Classical spins with off-diagonal terms on the Lieb lattice, with J₁ and Γ₂

The infinite Lieb lattice consists of the integer points (x, y) with no odd coordinate (type A) or one (type B), with metric R² = x² + y². Each site has a classical unit vector S in three dimensions, and each pair of class 1 has the energy J₁ S·S′ and each pair of class 2 has the energy −Γ₂ n_αn_β(S_αS′_β + S_βS′_α). For the separation (x, y) from S to S′, n is the shortest integer vector along (x, y, 0), and α, β are the axes on which n is not zero.

class | R² | example | pairs per site
1 | 1 | (0,0) to (1,0), A–B | 4/3
2 | 2 | (1,0) to (0,1), B–B | 4/3

Bound the ground-state energy per site, E₀, for (J₁, Γ₂) = (−1, −1), (4, 3), (2, 1) and (−3, 1).

Decimal bounds are rounded outwards (lower ones down, upper ones up). Gaps come from the printed bounds.

The Luttinger–Tisza method relaxes |S| = 1 on every site to ⟨|S|²⟩ = 1 on average. The energy is then a quadratic form in Fourier modes, so E₀ ≥ min λ(k), where λ is the lowest eigenvalue of Λ = ½ Σ M e^(ik·r), summed over the separations r from one sublattice to another, with M the matrix of a bond S·MS′. Here k·r = ux + vy, and the sublattices are those of (0,0), (0,1) and (1,0). The nonzero upper entries are
Λ(1x,2x) = Λ(1y,2y) = Λ(1z,2z) = J₁ cos v
Λ(1x,3x) = Λ(1y,3y) = Λ(1z,3z) = J₁ cos u
Λ(2x,3y) = Λ(2y,3x) = 2Γ₂ sin u sin v

Symmetric points of the zone, with some exact eigenvalues, are:
k₁ = (0°, 0°): 0 (×3), and six more
k₂ = (90°, 0°): −J₁ (×3), 0 (×3), J₁ (×3)
k₃ = (90°, 90°): −2Γ₂ (×2), 0 (×5), 2Γ₂ (×2)

For (−1, −1), the largest singular value of M is 1 in class 1 and 1 in class 2, so term by term E₀ ≥ −(4/3)·1 − (4/3)·1 = −8/3.
In floating point, λ = −1.4142, −1, −2 at the symmetric points. The least found is −2, at k₃. A grid of N steps along each reciprocal period misses at most B(2π/N)²/8, where B sums bounds on Λ's second derivatives in those phases. With B = 3/2, the grids N = 8, 64, 8192 (refined only where needed, in interval arithmetic) each have the least λ = −2, and so prove E₀ ≥ −2.12, −2.0019, −2.0001, in 0.1 s.
Lyons and Kaplan fix ⟨|S|²⟩ on each type of site, so a shift of Λ’s diagonal that sums to zero costs unit spins nothing. Adding −2/3 on A and 1/3 on B lifts the least λ to −5/3, at k₁ and k₃. With B = 3/2, the grid N = 2048 has the least λ = −5/3, and so proves E₀ ≥ −1.6667, in 8 s.
Coplanar spins with periods (2,2), (2,−2), pointing along [1,−1,−2] at (0,0), (2,0); [−1,−2,−1] at (1,0), (0,1); [2,1,−1] at (3,0), (2,1), have energies per site, coupling by coupling, of (−2/3, −1) and E = −5/3. So −1.6667 ≤ E₀ ≤ −5/3. Relative to the size of the upper bound, the gaps were 60% (terms), 20% (Luttinger–Tisza) and 0.0020% (Lyons–Kaplan, all from the grid and rounding).

For (4, 3), the largest singular value of M is 4 in class 1 and 3 in class 2, so term by term E₀ ≥ −(4/3)·4 − (4/3)·3 = −28/3.
Here λ = −5.6569, −4, −6 at the symmetric points. The least found is −6, at k₃. With B = 5, the grids N = 8, 64, 8192 each have the least λ = −6, and so prove E₀ ≥ −6.39, −6.0061, −6.0001, in 0.1 s.
Adding −4/9 on A and 2/9 on B lifts the least λ to −52/9, at k₁ and k₃. With B = 5, the grid N = 2048 has the least λ = −52/9, and so proves E₀ ≥ −5.7778, in 8 s.
Coplanar spins, optimized in the 6-site cell with periods (2,2), (2,−2) (directions not listed), have energies (−3.55569, −2.22209) and E ≤ −5.7777. So −5.7778 ≤ E₀ ≤ −5.7777. The gaps were 62% (terms), 3.8% (Luttinger–Tisza) and 0.0017% (Lyons–Kaplan, all from the grid and rounding).

For (2, 1), the largest singular value of M is 2 in class 1 and 1 in class 2, so term by term E₀ ≥ −(4/3)·2 − (4/3)·1 = −4.
Here λ = −2.8284, −2, −2 at the symmetric points. The least found is −2.8284, at k₁. With B = 2, the grids N = 8, 64, 8192 each have the least λ = −2.8284, and so prove E₀ ≥ −2.99, −2.8309, −2.8285, in 0.1 s.
Adding 4/3 on A and −2/3 on B lifts the least λ to −8/3, at k₁ and k₃. With B = 2, the grid N = 2048 has the least λ = −8/3, and so proves E₀ ≥ −2.6667, in 8 s.
Collinear spins with periods (2,0), (0,2), pointing along [1,0,0] at (0,0); [−1,0,0] at (1,0), (0,1), have energies (−8/3, 0) and E = −8/3. So −2.6667 ≤ E₀ ≤ −8/3. The gaps were 50% (terms), 6.1% (Luttinger–Tisza) and 0.0013% (Lyons–Kaplan, all from the grid and rounding).

For (−3, 1), the largest singular value of M is 3 in class 1 and 1 in class 2, so term by term E₀ ≥ −(4/3)·3 − (4/3)·1 = −16/3.
Here λ = −4.2426, −3, −2 at the symmetric points. The least found is −4.2426, at k₁. With B = 5/2, the grids N = 8, 64, 8192 each have the least λ = −4.2426, and so prove E₀ ≥ −4.44, −4.2457, −4.2427, in 0.1 s.
Adding 2 on A and −1 on B lifts the least λ to −4, at k₁. With B = 5/2, the grid N = 8192 has the least λ = −4, and so proves E₀ ≥ −4.0001, in 0.1 s.
Parallel spins along (0,−1,0) have energies (−4, 0) and E = −4. So −4.0001 ≤ E₀ ≤ −4. The gaps were 33% (terms), 6.1% (Luttinger–Tisza) and 0.0025% (Lyons–Kaplan, all from the grid and rounding).